Three electrons in a triple well, in one dimension

Three electrons (ħ = m = 1) move in the continuum on the whole line, in the potential v(x) = −5 exp(−(x + 2.75)²/0.5625) − 5 exp(−(x − 0.25)²/0.5625) − 5 exp(−(x − 2.75)²/0.5625). They have the softened Coulomb repulsion w(r) = 2/√(r² + 1). E is the lowest doublet, and E′ the lowest quartet.

Bounds, including those on v, orbital energies and Onsager's cost, are rounded outwards (lower ones down, upper ones up). Tabulated gaps and the percentage recovered come from the printed numbers.

Cutting the line at ±6 with Neumann conditions can only lower E, and v ≥ −0.001 outside. With one, two or three electrons out there, their repulsion dropped and the rest bounded as below, the energy is at least −6.106 − 0.001 = −6.107, −3.279 − 2 × 0.001 = −3.281 or −3 × 0.001 = −0.003. So a lower bound for |x| < 6 holds on the whole line, up to −6.107.

Inside the cuts, orbitals 1 to 4 have energies of at least −3.279, −3.228, −3.187, −0.794. Dropping w gives E ≥ −2 × 3.279 − 3.228 = −9.786.

Onsager: w is positive definite, so the three electrons with countercharges 1.1, 0.8 and 1 at −2.75, 0.25 and 2.75 have energy ≥ 0, self-terms included. In place of their repulsion, v gains 1.1w(|x + 2.75|) + 0.8w(|x − 0.25|) + w(|x − 2.75|), at a cost of ½(3 + 1.1² + 0.8² + 1²)w(0) + 0.8w(2.5) + 0.88w(3) + 1.1w(5.5) ≤ 7.395. The new levels inside the cuts give E ≥ −2 × 0.390 − 0.312 − 7.395 = −8.487, recovering 70% of w's effect (about 1.86).

A preliminary trial state gives E ≤ −7.92. Bazley's inequality w ≥ P[P(w + c)⁻¹P]⁻¹P − c holds for any projection P and shift c > 0. If P keeps the orbital products with energy under the cutoff −7.92 + 3c, all others stay at or above −7.92, and a finite matrix gives the bound. Projected singly, the pairs in the orbitals (1,1,2), even or odd under exchange, would trade means for harmonic means:
pair | number | ⟨w⟩ | 1/⟨1/(w + 0.15)⟩ − 0.15
(1,1) even | 1 | 1.242 | 1.021
(1,2) odd | 1.5 | 0.598 − 0.084 ≈ 0.514 | 0.472
(1,2) even | 0.5 | 0.598 + 0.084 ≈ 0.682 | 0.545
First order is about −9.786 + 1.242 + 1.5 × 0.514 + 0.5 × 0.682 ≈ −7.432. The cutoff −7.47 keeps eight doublets and gives −7.957. The best trial state's main configurations in the first eight orbitals have these uncertified weights.
orbitals | energy | in that matrix's lowest state | in the best trial state
(1,1,2) | −2 × 3.279 − 3.228 = −9.786 | 0.5411 | 0.5488
(2,3,3) | −3.228 − 2 × 3.187 = −9.602 | 0.3875 | 0.3753
(1,1,3) | −2 × 3.279 − 3.187 = −9.745 | 0.0226 | 0.0222
(2,2,3) | −2 × 3.228 − 3.187 = −9.643 | 0.0185 | 0.0180
(1,2,2) | −3.279 − 2 × 3.228 = −9.735 | 0.0116 | 0.0112
(1,2,3) | −3.279 − 3.228 − 3.187 = −9.694 | 0.0088 | 0.0099
(1,3,3) | −3.279 − 2 × 3.187 = −9.653 | 0.0099 | 0.0096
all others | – | under 0.0005 | 0.0050

Rayleigh–Ritz with walls at ±6 gives upper bounds, and gaps are relative to w's effect, 1.86.
c | cutoff | Neumann states | lower | upper | gap | time
0.15 | −7.47 | 8 | −7.957 | −7.907 | 2.7% | 30 ms
0.3 | −7.02 | 20 | −7.933 | −7.916 | 0.91% | 30 ms
0.7 | −5.82 | 53 | −7.9233 | −7.9210 | 0.12% | 30 ms
1.5 | −3.42 | 140 | −7.92205 | −7.92184 | 0.011% | 50 ms
3 | 1.08 | 499 | −7.921932 | −7.921906 | 0.0014% | 0.13 s
5 | 7.08 | 1302 | −7.921928 | −7.921908 | 0.0011% | 1.0 s
At the fixed cutoff 1.08, c = 0.15 gives −7.921949, c = 1.5 gives −7.921936, c = 3 gives −7.921932 and c = 3.3 gives only the omitted states' 1.08 − 3 × 3.3 = −8.82. Altogether −7.921928 ≤ E ≤ −7.921908. Even without w, the enclosures of the orbital energies would leave a gap of 8.1×10⁻⁶.

The same method encloses the other state.
state | bound without w (inside the cuts) | main orbitals and weight | lower | upper | minus E
lowest quartet | −9.694 | (1,2,3), over 99% | −7.914658 | −7.914638 | [0.007250, 0.007290]

Other repulsions give:
w | E | E′ − E
0.2/√(r² + 1) | [−9.56705, −9.56702] | [0.05397, 0.05402]
0.5/√(r² + 1) | [−9.27513, −9.27510] | [0.03001, 0.03006]
1/√(r² + 1) | [−8.81580, −8.81577] | [0.01585, 0.01590]
3/√(r² + 1) | [−7.04002, −7.03997] | [0.00416, 0.00425]